Ising model on the NbO net, with J₁, W and h

The infinite NbO net consists of the integer points (x, y, z) with one or two odd coordinates, with metric R² = x² + y² + z². Each site has a spin σ = ±1, and H = Σ J σᵢσⱼ + Σ W σᵢσⱼσₖ − Σ h σᵢ, counting each pair once, with couplings labelled by symmetry class. W acts on every image of the right triangle (1,0,0), (0,1,0), (1,1,0) (4 per site).

class | R² | example | pairs per site
1 | 1 | (1,0,0) to (1,1,0) | 2

Bound the ground-state energy per site, E₀, for (J₁, W, h) = (4, −2, 7), (4, 1, 1) and (4, 1, 8).

With spatial averages M = ⟨σ⟩, C = ⟨σᵢσⱼ⟩ and T = ⟨σᵢσⱼσₖ⟩, the energy per site is E = 2J₁C₁ + 4WT − hM. An inequality that holds in every state of a small cluster can be averaged over all the cluster's symmetry images. That makes it a linear constraint on these moments in any configuration, periodic or not. Below, a, b, c, … are the values on a cluster's sites, in order, and brackets give the classes of their pairs. Each step adds a constraint that the last optimum violates, and minimizes E again. The steps were picked from a wider search, with the final certificate known.

For (4, −2, 7), E = −7M + 8C₁ − 8T. Term by term, E ≥ −23 at the moments (M, C₁, T) = (1, −1, 1).
On the pair a (1,0,0), b (1,1,0) [in class 1], L₁ = ⟨(1−a)(1−b)⟩ = 1 − 2M + C₁ ≥ 0. It was −2 at the last optimum; now linear programming gives E ≥ −16 at (0, −1, 1).
On the right triangle a (1,0,0), b (0,1,0), c (1,1,0), add these lines, whose means follow the arrows:
  −(a + b) → −2M
  ac + bc → 2C₁
  −2abc → −2T
Over 2³ states the least sum is −2, so L₂ = 1 − M + C₁ − T ≥ 0. It was −1; now E ≥ −9 at (−1, −1, 1).
On the sites of L₁, L₃ = ⟨(1+a)(1+b)⟩ = 1 + 2M + C₁ ≥ 0. It was −2; now E ≥ −25/3 at (−1/3, −1/3, 1).
The certificate is E + 25/3 = (23/3)L₂ + (1/3)L₃ + (1/3)(1 − T), in which no term is negative. From above, a search of periodic cells suggests σ = +1 only where y + z ≡ 0 mod 2 (3-site cell). Per cell 4 of 6 pairs are antiparallel, which matches the optimum, so E₀ = −25/3.
Relative to the ordering energy (a uniformly random configuration’s energy minus this one’s), 25/3, the gap went 176%, 92%, 8.0%, 0, and dropping one constraint reopens it to 92% (L₂) or 8.0% (L₃). For general couplings the multipliers are (4J₁ + h)/3 on L₂, (2J₁ − h)/3 on L₃ and (−4J₁ − 12W − h)/3 on (1 − T). Varying h alone, the proof holds for −16 ≤ h ≤ 8. Above 8 the structure is beaten by σ = +1 everywhere, with moments (1, 1, 1).

For (4, 1, 1), E = −M + 8C₁ + 4T. With L₁ to L₃, E ≥ −12 at (0, −1, −1).
On the sites of L₂, add:
  a + b → 2M
  ac + bc → 2C₁
  2abc → 2T
Over 2³ states the least sum is −2, so L₄ = 1 + M + C₁ + T ≥ 0. It was −1; now E ≥ −8 at (0, −1, 0).
The certificate is E + 8 = (5/2)L₁ + 4L₄ + (3/2)(1 + C₁). Take σ = −1 only where x + y + z ≡ 0 mod 2 (6-site cell). Per cell 12 of 12 pairs are antiparallel, which matches the optimum, so E₀ = −8.
Relative to the ordering energy, 8, the gap went 50%, 0, and dropping one constraint reopens it to 63% (L₁) or 50% (L₄). The simpler choice of σ = −1 only where y + z ≡ 0 mod 2 (3-site cell) has moments (1/3, −1/3, −1), so the certificate's nonzero term is 1 + C₁ = 2/3, and it lies (3/2)·(2/3) = 1 above the lower bound.

For (4, 1, 8), E = −8M + 8C₁ + 4T. With L₁ to L₄, E ≥ −28/3 at (1/3, −1/3, −1).
The certificate is E + 28/3 = (16/3)L₁ + (8/3)L₄ + (4/3)(1 + T). Take σ = −1 only where y + z ≡ 0 mod 2 (3-site cell). Per cell 4 of 6 pairs are antiparallel, which matches the optimum, so E₀ = −28/3.
Relative to the ordering energy, 28/3, dropping one constraint reopens the gap to 114% (L₁) or 29% (L₄). As C₁ = −1/3 + (1/3)L₁ + (2/3)L₄ − (2/3)(1 + T), any configuration within ε of E₀ has −1/3 − (1/2)ε ≤ C₁ ≤ −1/3 + (1/4)ε.

The searches whose results were kept took 0.5 s.